Sums of squares for a spin-½ chain with XZX, XZ, ZX and X terms

Each site n ∈ ℤ has a spin ½, with Pauli matrices Xₙ, Yₙ, Zₙ, and

H = Σₙ [XₙZₙ₊₁Xₙ₊₂ − 2 (XₙZₙ₊₁ + ZₙXₙ₊₁) − 0.5 Xₙ].

Bound the ground-state energy per site, e, by writing H as a constant plus squares.

Bounds are rounded outwards (lower ones down, upper ones up), but values after ≈ are rounded to the nearest. Gaps come from the printed numbers.

Term by term, e ≥ −5.5. Anticommuting terms do better, with a term shared among its translates where that helps: (X₁Z₂X₃ − 0.5X₂)² = 1.25, (−X₁Z₂ − X₂Z₃)² = 2 and (−Z₁X₂ − Z₂X₃)² = 2, so e ≥ −√1.25 − √2 − √2 ≥ −3.947.

A square A†A has a nonnegative mean, and a Pauli string's lies in [−1, 1]. Write ≃ for equality once summed over translates.
A = 3 − 2Z₁X₂ − 2Z₂X₃ has A†A = 17 − 12Z₁X₂ − 12Z₂X₃ ≃ 17 − 24Z₁X₂.
B = 2 − X₁Z₂ − X₂Z₃ + X₂Z₃X₄ has B†B = 7 − 2X₄ − 4X₁Z₂ − 4X₂Z₃ + 4X₂Z₃X₄ ≃ 7 − 2X₁ − 8X₁Z₂ + 4X₁Z₂X₃.
The summand of H is then ≃ (1/12) A†A + (1/4) B†B − 19/6, so e ≥ −19/6 ≈ −3.1667.

A better choice:
C = 5Z₂X₃ − 6X₁X₃ − 4iX₁X₂Y₃ + 2Y₂Y₃X₄ has C†C = 81 − 60X₁Z₂ − 48X₂Z₃ + 20X₂Z₃X₄ − 16X₁Z₂X₄ ≃ 81 − 108X₁Z₂ + 20X₁Z₂X₃ − 16X₁Z₂X₄.
D = 11 + X₂ − 6Z₂X₃ − 7Z₃X₄ + 3X₁Z₂X₃ has D†D = 216 − 36X₁ + 22X₂ − 132Z₂X₃ − 154Z₃X₄ + 66X₁Z₂X₃ − 14X₂Z₃X₄ ≃ 216 − 14X₁ − 286Z₁X₂ + 52X₁Z₂X₃.
E = 11 − 3X₄ − 8X₁Z₂ − 7X₂Z₃ + 5X₂Z₃X₄ has E†E = 268 − 136X₄ − 176X₁Z₂ − 184X₂Z₃ + 152X₂Z₃X₄ + 48X₁Z₂X₄ ≃ 268 − 136X₁ − 360X₁Z₂ + 152X₁Z₂X₃ + 48X₁Z₂X₄.
The summand of H is then ≃ 0.0087 C†C + 0.00699 D†D + 0.00296 E†E − 3.00782 + 0.00042 X₁ + 0.0052 X₁Z₂ − 0.00086 Z₁X₂ + 0.0126 X₁Z₂X₃ − 0.00288 X₁Z₂X₄, so e ≥ −3.02978, after subtracting the sizes of the leftover strings.

Matrix-product states of bond dimension χ give e ≤ −2.820 (χ = 2) and −2.833 (χ = 4 to 32). From its unrounded means, the best has ⟨C†C⟩ = 5.1, ⟨D†D⟩ = 14.5 and ⟨E†E⟩ = 11.4. With their weights these contribute 0.044 + 0.101 + 0.034 = 0.179 to its excess of about 0.197 over −3.02978, and the leftover strings the rest. The best product state found has −2.276, which puts the correlation energy at about 0.557. Gaps to −2.833 below are fractions of that.

A semidefinite program finds the best squares built from all strings, of limited length, in a window of sites, with leftover terms of H bounded by their size:

most factors | most sites spanned | window | strings | e ≥ | gap | time
1 | 1 | 4 | 13 | −5.024 | 393% | 0.02 s
1 | 1 | 12 | 37 | −5.024 | 393% | 0.03 s
2 | 2 | 4 | 40 | −2.953 | 22% | 0.04 s
2 | 2 | 10 | 112 | −2.884 | 9.2% | 0.5 s
2 | 3 | 6 | 100 | −2.860 | 4.8% | 0.3 s
3 | 3 | 4 | 112 | −2.945 | 20% | 0.2 s
3 | 3 | 6 | 208 | −2.852 | 3.4% | 3 s
2 | 3 | 10 | 184 | −2.845 | 2.2% | 3 s

So −2.845 ≤ e ≤ −2.833. The lower bound comes from the row (2, 3, 10), by a separate certificate that is not printed. The row (2, 3, 6) falls from −2.860 to −2.871 when the squares may not use Yₙ anywhere, −2.870 without Xₙ, −2.869 without Zₙ, −2.865 without ZₙXₙ₊₁, −2.865 without XₙZₙ₊₁, −2.864 without XₙXₙ₊₁, −2.864 without YₙXₙ₊₁ and −2.863 without YₙYₙ₊₁. Other strings, which it uses no more than these, were not tested.

uncertified mean | best row's optimum | trial state
XₙZₙ₊₁Xₙ₊₂ | −0.588 | −0.618
XₙZₙ₊₁ | 0.623 | 0.617
ZₙXₙ₊₁ | 0.623 | 0.617
Xₙ | −0.475 | −0.506
XₙZₙ₊₁Xₙ₊₃ | −0.167 | −0.193